The first gap of a non-separable three-dimensional optical lattice, without searching the zone

An atom in the infinite continuum has H = −(∂x² + ∂y² + 1.5∂z²) + V, of period 2π in each coordinate, with

V = −1.5 C₁ − C₂ − C₃ − 0.5 C₄ − 0.5 C₅ + 0.2 C₆ + 0.6 C₇
C₁ = cos x
C₂ = cos y
C₃ = cos z
C₄ = cos x cos y
C₅ = cos 2z
C₆ = cos x cos y cos z
C₇ = cos x cos 2z

All quantities are dimensionless, and Eₙ(k) is the nth Bloch level. Bound Δ = min E₂(k) − max E₁(k).

Bounds are rounded outwards (lower ones down, upper ones up). Percentages and bounds on Δ come from the printed numbers.

First compare with separable potentials. For factors in [−1, 1], a product falls short of 1 by at most the sum of their shortfalls, and is at most the mean of their squares. Both bounds are exact at the origin:

−1 + cos x + cos y ≤ C₄ ≤ 1/2 + (1/4) cos 2x + (1/4) cos 2y
−2 + cos x + cos y + cos z ≤ C₆ ≤ 1/2 + (1/6) cos 2x + (1/6) cos 2y + (1/6) cos 2z
−1 + cos x + cos 2z ≤ C₇ ≤ 1/2 + (1/4) cos 2x + (1/4) cos 4z
V ≥ V₋ = −1.25 − 0.7 cos x − 0.125 cos 2x − 0.8 cos y − 0.125 cos 2y − 0.8 cos z + 0.1 cos 2z
V ≤ V₊ = 0.9 − 2 cos x + (11/60) cos 2x − 1.5 cos y + (1/30) cos 2y − cos z − (7/15) cos 2z + 0.15 cos 4z

Their bands are sums of one-dimensional bands, whose edges are periodic or antiperiodic levels. Leaving out the constants:

axis | V₋: band 1 starts above | V₋: band 2 starts above | V₊: band 1 ends below
x | −0.225 | 0.548 | −1.008
y | −0.282 | 0.578 | −0.687
z | −0.186 | 0.699 | −0.282

So E₁ ≤ 0.9 − 1.008 − 0.687 − 0.282 = −1.077 and, exciting along x, E₂ ≥ −1.25 + 0.548 − 0.282 − 0.186 = −1.17. These bounds overlap, so they don't decide whether there is a gap.

Next put walls at x, y, z = ±π. Every Bloch state is allowed by free (Neumann) walls, and every state within hard (Dirichlet) walls obeys any Bloch condition. So at all k, E₂ is at least the second free level N₂, and E₁ at most the first hard level D₁. The box's states separate by parity. Term by term V ≥ −(1.5×1 + 1×1 + 1×1 + 0.5×1 + 0.5×1 + 0.2×1 + 0.6×1) = −5.3, and subdividing the cell proves V ≥ v = −3.71.

The factor cosⁿ(x/2) vanishes on the walls, and has ⟨−∂x²⟩ = n²/(8n − 4) and ⟨cos hx⟩ = n!²/[(n − h)!(n + h)!]. The product with n = 3, 2 and 2 has kinetic energy 9/20 + 1/3 + 1/2, and ⟨C₁⟩ = 3/4, ⟨C₂⟩ = 2/3, ⟨C₃⟩ = 2/3, ⟨C₄⟩ = 1/2, ⟨C₅⟩ = 1/6, ⟨C₆⟩ = 1/3 and ⟨C₇⟩ = 1/8. So D₁ ≤ −1.366, which with the bound from V₋ gives Δ ≥ 0.196.

N₂ is the least of the second all-even free level and the other parities' lowest ones.

In large bases of sines and cosines, Ritz's method and a Schur complement, with V ≥ −3.71 on the omitted functions, give:

walls | first function | its energy | lowest level | second level
free | 1 | 0 | [−1.569, −1.568] | [0.317, 0.318]
free | sin(z/2) | 0.875 | [−0.56657, −0.56656] | –
free | sin(y/2) | 0.75 | [−0.386, −0.385] | –
free | sin(x/2) | 1 | [−0.130, −0.129] | –
free | sin(y/2) sin(z/2) | 1.625 | [0.705, 0.706] | –
free | sin(x/2) sin(z/2) | 1.875 | [1.045, 1.046] | –
free | sin(x/2) sin(y/2) | 1.625 | [0.846, 0.847] | –
free | sin(x/2) sin(y/2) sin(z/2) | 2.475 | [2.044, 2.045] | –
hard | cos(x/2) cos(y/2) cos(z/2) | −0.975 | [−1.43884, −1.43883] | –

So N₂ ≥ −0.56657, from the sin(z/2) level, D₁ ≤ −1.43883, and Δ ≥ 0.87226. Conversely, E₂ ≤ −0.56656 at k = (0, 0, 1/2) and E₁ ≥ −1.43884 at (1/2, 1/2, 1/2), so Δ ≤ 0.87228. Reflected in the walls, a box's states are Bloch states, and here the walls lose nothing within the precision. Smaller bases, with at least one function for each level, fall short of that upper bound on Δ as follows.

kinetic energy up to | free functions | N₂ ≥ | D₁ ≤ | Δ ≥ | relative shortfall | time
1 | 10 | −2.80 | −0.97 | −1.83 | 310% | 80 ms
2.5 | 28 | −1.50 | −0.97 | −0.53 | 161% | 0.3 s
5 | 65 | −0.68 | −1.41 | 0.73 | 16% | 0.2 s
10 | 158 | −0.5674 | −1.4382 | 0.8708 | 0.17% | 0.1 s
20 | 400 | −0.56657 | −1.43881 | 0.87224 | 0.0046% | 0.2 s

Moving one pair of walls to 0 and 2π gives N₂ ≥ −1.56 and D₁ ≤ −0.023 for x; N₂ ≥ −1.551 and D₁ ≤ −0.281 for y; N₂ ≥ −1.468 and D₁ ≤ −0.546 for z. Each of these fails to separate the bands.